Building a superpotential for the isochrone potential, one function at a time

In the continuum in three dimensions, H = −½∇² + V(r) (ħ = 1, unit mass), with V(r) = −1/(1 + √(1 + r²)). Bound the lowest level E with ℓ = 0 and with ℓ = 1 by factorizing H. Errors are relative to the binding energy.

Bounds are rounded outwards (lower ones down, upper ones up). Errors come from the printed numbers, unless stated otherwise.

For ℓ = 0 and any φ(r), let A = d/dr − 1/r + φ. On reduced radial functions H = ½A†A + L, where L = V + ½(φ′ + 2φ/r − φ²), so E ≥ inf L (Barta), as A†A ≥ 0. If the solution of Au = 0 has a finite norm and energy, it gives the upper bound ⟨L⟩. Maximizing inf L is a convex problem. Of 27 candidate terms, each step adds the one that does best and can be rounded and proved in interval arithmetic, with near ties going to the shorter formula. A few of the others, picked by rank, are compared with it, using unrounded and uncertified optima. The tables give each step's bounds, L at a few radii, and the time to round and prove the lower bound. Errors are measured from the middle of the node count's interval.

1. Alone, r/√(4 + r²) leaves an error of 3.3%. Using r e^(−0.2r) instead would make it 1.8 times as large, and using a constant instead would make it 5.7 times as large. With φ = 0.45r/√(4 + r²), L = 0.675/√(4 + r²) − 1/(1 + √(1 + r²)) − 0.10125r²/(4 + r²) − 0.225r²/(4 + r²)^(3/2) ≥ −0.1666, tightest at r ≈ 3.3. Here u = r exp(−0.45√(4 + r²)).
2. Adding r/√(100 + r²) removes 32% of the error. That gain would be 89% as large with r e^(−0.1r), under 1% with e^(−r) and under 1% with a constant. With φ = 0.426r/√(4 + r²) + 0.11r/√(100 + r²), L = 0.639/√(4 + r²) − 1/(1 + √(1 + r²)) + 0.165/√(100 + r²) − 0.090738r²/(4 + r²) − 0.04686r²/√(400 + 104r² + r⁴) − 0.00605r²/(100 + r²) − 0.213r²/(4 + r²)^(3/2) − 0.055r²/(100 + r²)^(3/2) ≥ −0.1649, tightest at r ≈ 4.2. Here u = r exp(−0.11√(100 + r²) − 0.426√(4 + r²)).
3. Adding r e^(−r²) removes 84% of the error. That gain would be 87% as large with e^(−r), 82% with r/(1 + r²) and 73% with r e^(−r). With φ = 0.3923r/√(4 + r²) + 0.1586r/√(100 + r²) + 0.014r e^(−r²), φ′ = 1.5692/(4 + r²)^(3/2) + 15.86/(100 + r²)^(3/2) + 0.014(1 − 2r²)e^(−r²) and L ≥ −0.16183, tightest at r ≈ 1.2, 3.3 and 18.
4. Adding r e^(−0.01r²) removes 34% of the error. That gain would be 92% as large with r/(100 + r²). With φ = 0.388r/√(4 + r²) + 0.152r/√(100 + r²) + 0.014r e^(−r²) + 0.0026r e^(−0.01r²), φ′ = 1.552/(4 + r²)^(3/2) + 15.2/(100 + r²)^(3/2) + 0.014(1 − 2r²)e^(−r²) + 0.000052(50 − r²)e^(−0.01r²) and L ≥ −0.16163, tightest at r ≈ 3.8 and 9.0.
5. Adding r/√(1 + r²) removes 58% of the error. That gain would be 89% as large with r/(1 + r²). With φ = 0.34r/√(4 + r²) + 0.13r/√(100 + r²) + 0.006r e^(−r²) + 0.00905r e^(−0.01r²) + 0.02884r/√(1 + r²), φ′ = 1.36/(4 + r²)^(3/2) + 13/(100 + r²)^(3/2) + 0.006(1 − 2r²)e^(−r²) + 0.000181(50 − r²)e^(−0.01r²) + 0.02884/(1 + r²)^(3/2) and L ≥ −0.16141, tightest at r ≈ 1.1, 3.2 and 6.7.

A validated node count gives −0.161248739 < E < −0.161248737.
step | lower | error | upper | error | L(0.5) | L(1.8) | L(3.4) | L(5.5) | L(10) | time
1 | −0.1666 | 3.3% | −0.16107 | 0.11% | −0.1571 | −0.1588 | −0.1665 | −0.1598 | −0.1429 | 30 ms
2 | −0.1649 | 2.3% | −0.161191 | 0.036% | −0.1577 | −0.1551 | −0.1642 | −0.1641 | −0.1610 | 70 ms
3 | −0.16183 | 0.36% | −0.1612475 | 0.00077% | −0.16081 | −0.16109 | −0.16183 | −0.16063 | −0.16069 | 0.2 s
4 | −0.16163 | 0.24% | −0.16124837 | 0.00023% | −0.16097 | −0.16055 | −0.16155 | −0.16140 | −0.16157 | 0.2 s
5 | −0.16141 | 0.10% | −0.1612474 | 0.00083% | −0.16058 | −0.16112 | −0.16140 | −0.16129 | −0.15921 | 0.2 s

Refitting without one term multiplies the final unrounded error by 18 (r/√(4 + r²)), 3.0 (r/√(100 + r²)), 1.6 (r e^(−r²)), 3.6 (r e^(−0.01r²)) and 2.3 (r/√(1 + r²)). At step 5 the dual optimum (uncertified), the lowest-energy distribution that these terms can't rule out, puts probabilities 0.144, 0.612 and 0.244 at r ≈ 1.12, 3.05 and 6.74. Its ⟨r⟩ ≈ 3.67 and ⟨V⟩ ≈ −0.234 compare with the true 3.67 and −0.234.

For ℓ = 1, L = V + ½(φ′ + 4φ/r − φ²).

1. Alone, r/√(4 + r²) leaves an error of 3.3%. Using a constant instead would make it 2.1 times as large, and using r e^(−0.2r) instead would make it 4.4 times as large. With φ = 0.35r/√(4 + r²), L = 0.875/√(4 + r²) − 1/(1 + √(1 + r²)) − 0.06125r²/(4 + r²) − 0.175r²/(4 + r²)^(3/2) ≥ −0.0829, tightest at r ≈ 6.0. Here u = r² exp(−0.35√(4 + r²)).
2. Adding r e^(−0.04r²) removes 71% of the error. That gain would be 79% as large with r/(400 + r²). With φ = 0.362r/√(4 + r²) − 0.01r e^(−0.04r²), L = 0.905/√(4 + r²) − 1/(1 + √(1 + r²)) − 0.025e^(−0.04r²) + 0.0004r²e^(−0.04r²) − 0.065522r²/(4 + r²) + 0.00362r²e^(−0.04r²)/√(4 + r²) − 0.00005r²e^(−0.08r²) − 0.181r²/(4 + r²)^(3/2) ≥ −0.08099, tightest at r ≈ 4.5 and 9.5. Here u = r² exp(−0.362√(4 + r²) − 0.125e^(−0.04r²)).
3. Adding r/√(400 + r²) removes 27% of the error. That gain would be 82% as large with r/(400 + r²). With φ = 0.342r/√(4 + r²) − 0.0056r e^(−0.04r²) + 0.048r/√(400 + r²), φ′ = 1.368/(4 + r²)^(3/2) + 0.000224(2r² − 25)e^(−0.04r²) + 19.2/(400 + r²)^(3/2) and L ≥ −0.08078, tightest at r ≈ 5.0 and 9.9.

A validated node count gives −0.0802257 < E < −0.0802256.
step | lower | error | upper | error | L(2) | L(4.3) | L(6.9) | L(10) | L(20) | time
1 | −0.0829 | 3.3% | −0.080149 | 0.096% | −0.0612 | −0.0809 | −0.0826 | −0.0801 | −0.0733 | 30 ms
2 | −0.08099 | 0.95% | −0.080213 | 0.016% | −0.06953 | −0.08097 | −0.08052 | −0.08090 | −0.07633 | 80 ms
3 | −0.08078 | 0.69% | −0.080214 | 0.015% | −0.07027 | −0.08057 | −0.08058 | −0.08077 | −0.07966 | 0.1 s

At step 2 the dual optimum (uncertified), the lowest-energy distribution that these terms can't rule out, puts probabilities 0.50 and 0.50 at r ≈ 4.53 and 9.52. Its ⟨r⟩ ≈ 7.03 and ⟨V⟩ ≈ −0.136 compare with the true 7.35 and −0.135.

These factorizations alone put the excitation energy between 0.08046 and 0.08120.